Closed-form bounds for a C₁₉H₁₅ radical with three hexagons in the Hubbard model

The molecule is C₁₉H₁₅, with the SMILES C=Cc1cccc([CH]c2cccc3ccccc23)c1. Its 19 carbons, numbered in that order, have one π orbital each, and the 21 bonds are 1–2–…–18, 3–19, 7–19, 9–18 and 13–18. The Hamiltonian is H = −t Σ hᵢⱼ + U Σ nᵢ↑nᵢ↓, where hᵢⱼ = Σσ (c†ᵢσ cⱼσ + h.c.) hops along a bond. Here t = 1 and U = 12, so energies are in units of t.

We bracket E₀, the lowest energy of this finite lattice model with 19 π electrons, from the bond graph and its spectrum. Working figures are rounded, while bounds come from interval arithmetic.

Bounds are rounded outwards (lower ones down, upper ones up), and working figures to the nearest. Gaps and percentages come from the printed bounds, and a percentage after “at least” is rounded down.

The graph is bipartite, with the 10 atoms 2, 4, 6, 8, 10, 12, 14, 16, 18 and 19 on one sublattice and nine on the other, so by Lieb's theorem the ground state has spin 1/2. Its adjacency matrix A has one zero eigenvalue, and the others are ±x, where y = x² solves y⁹ − 21y⁸ + 182y⁷ − 851y⁶ + 2359y⁵ − 4008y⁴ + 4159y³ − 2532y² + 818y − 107 = 0. So x = 2.3902, 2.1920, 1.7395, 1.5393, 1.3597, 1.1268, 1, 0.7326 and 0.6569. Dropping the repulsion gives E₀ ≥ −2Σx ≥ −25.475.

At half filling the repulsion equals 6Σ(nᵢ − 1)². Give each atom all of its repulsion and half of each hop. Its d neighbours act as one orbital with hopping √d/2, so that star's lowest energy is 3 − √(9 + d). With one of degree 1, 13 of degree 2 and five of degree 3, E₀ ≥ −0.1623 − 13×0.3167 − 5×0.4642 = −6.6004.

Langer and Mattis's bound splits H − 57 by spin, into two copies of Tσ + 3Σsᵢ(nᵢσ − ½), where Tσ is one spin's hopping and sᵢ = 2nᵢ,−σ − 1 = ±1 is conserved. With s the diagonal matrix of those signs, each is at least −½tr√(A² + 9 − 3(As + sA)). Changing sign on one sublattice reverses only the last term, so by concavity it can be dropped:
E₀ ≥ 57 − tr√(A² + 9) ≈ 57 − 2(3.8358 + 3.7155 + 3.4678 + 3.3719 + 3.2937 + 3.2046 + 3.1623 + 3.0882 + 3.0711) − 3 = −6.4218, and the certified bound is E₀ ≥ −6.422.

For upper bounds, let the two spins fill the negative levels of −A with opposite staggered potentials ±Δ. At Δ = 5.8, with ω = √(x² + Δ²), each eigenvalue ±x contributes −x²/ω to the hopping energy and Δ/ω to the total staggered moment.

x | eigenvalues | ω | x²/ω | Δ/ω
2.3902 | 2 | 6.2732 | 0.9107 | 0.9246
2.1920 | 2 | 6.2004 | 0.7749 | 0.9354
1.7395 | 2 | 6.0552 | 0.4997 | 0.9579
1.5393 | 2 | 6.0008 | 0.3949 | 0.9665
1.3597 | 2 | 5.9572 | 0.3103 | 0.9736
1.1268 | 2 | 5.9084 | 0.2149 | 0.9817
1.0000 | 2 | 5.8856 | 0.1699 | 0.9855
0.7326 | 2 | 5.8461 | 0.0918 | 0.9921
0.6569 | 2 | 5.8371 | 0.0739 | 0.9936
0.0000 | 1 | 5.8000 | 0.0000 | 1.0000

The hopping energy is −6.8820, and the moment per atom is m = 0.96957. Each atom's double occupancy is (1 − mᵢ²)/4, and uneven moments only lower the total, so this spin-density wave's repulsion is at most 57(1 − m²) ≈ 3.4162, and E₀ ≤ −3.465.

A product of singlets puts the six-electron ground state on the hexagons {3, 4, 5, 6, 7, 19} and {9, 10, 11, 12, 13, 18} (at most −1.3998 each) and the two-electron one on 1–2, 14–15 and 16–17 (6 − √40 = −0.3246 each), and leaves one electron on atom 8. The other six bonds average to zero, so E₀ ≤ −3.773.

With the product of singlets, −6.422 ≤ E₀ ≤ −3.773, a gap of 70% of that state's binding energy from separate atoms. A matrix-product state of bond dimension 200 reaches −4.591, so at least 30% of that gap is on the upper side. Redoing the closed-form constructions at other U gives:

U | E₀ ≥ | ≤ spin-density wave | ≤ product of singlets | gap to the best of these
0.5 | −23.343 | −23.105 | −19.847 | 1.0%
1 | −21.442 | −20.745 | −17.886 | 3.4%
2 | −18.262 | −16.095 | −14.527 | 13%
4 | −13.775 | −9.681 | −9.822 | 40%
8 | −8.887 | −5.135 | −5.512 | 61%
16 | −4.985 | −2.610 | −2.859 | 74%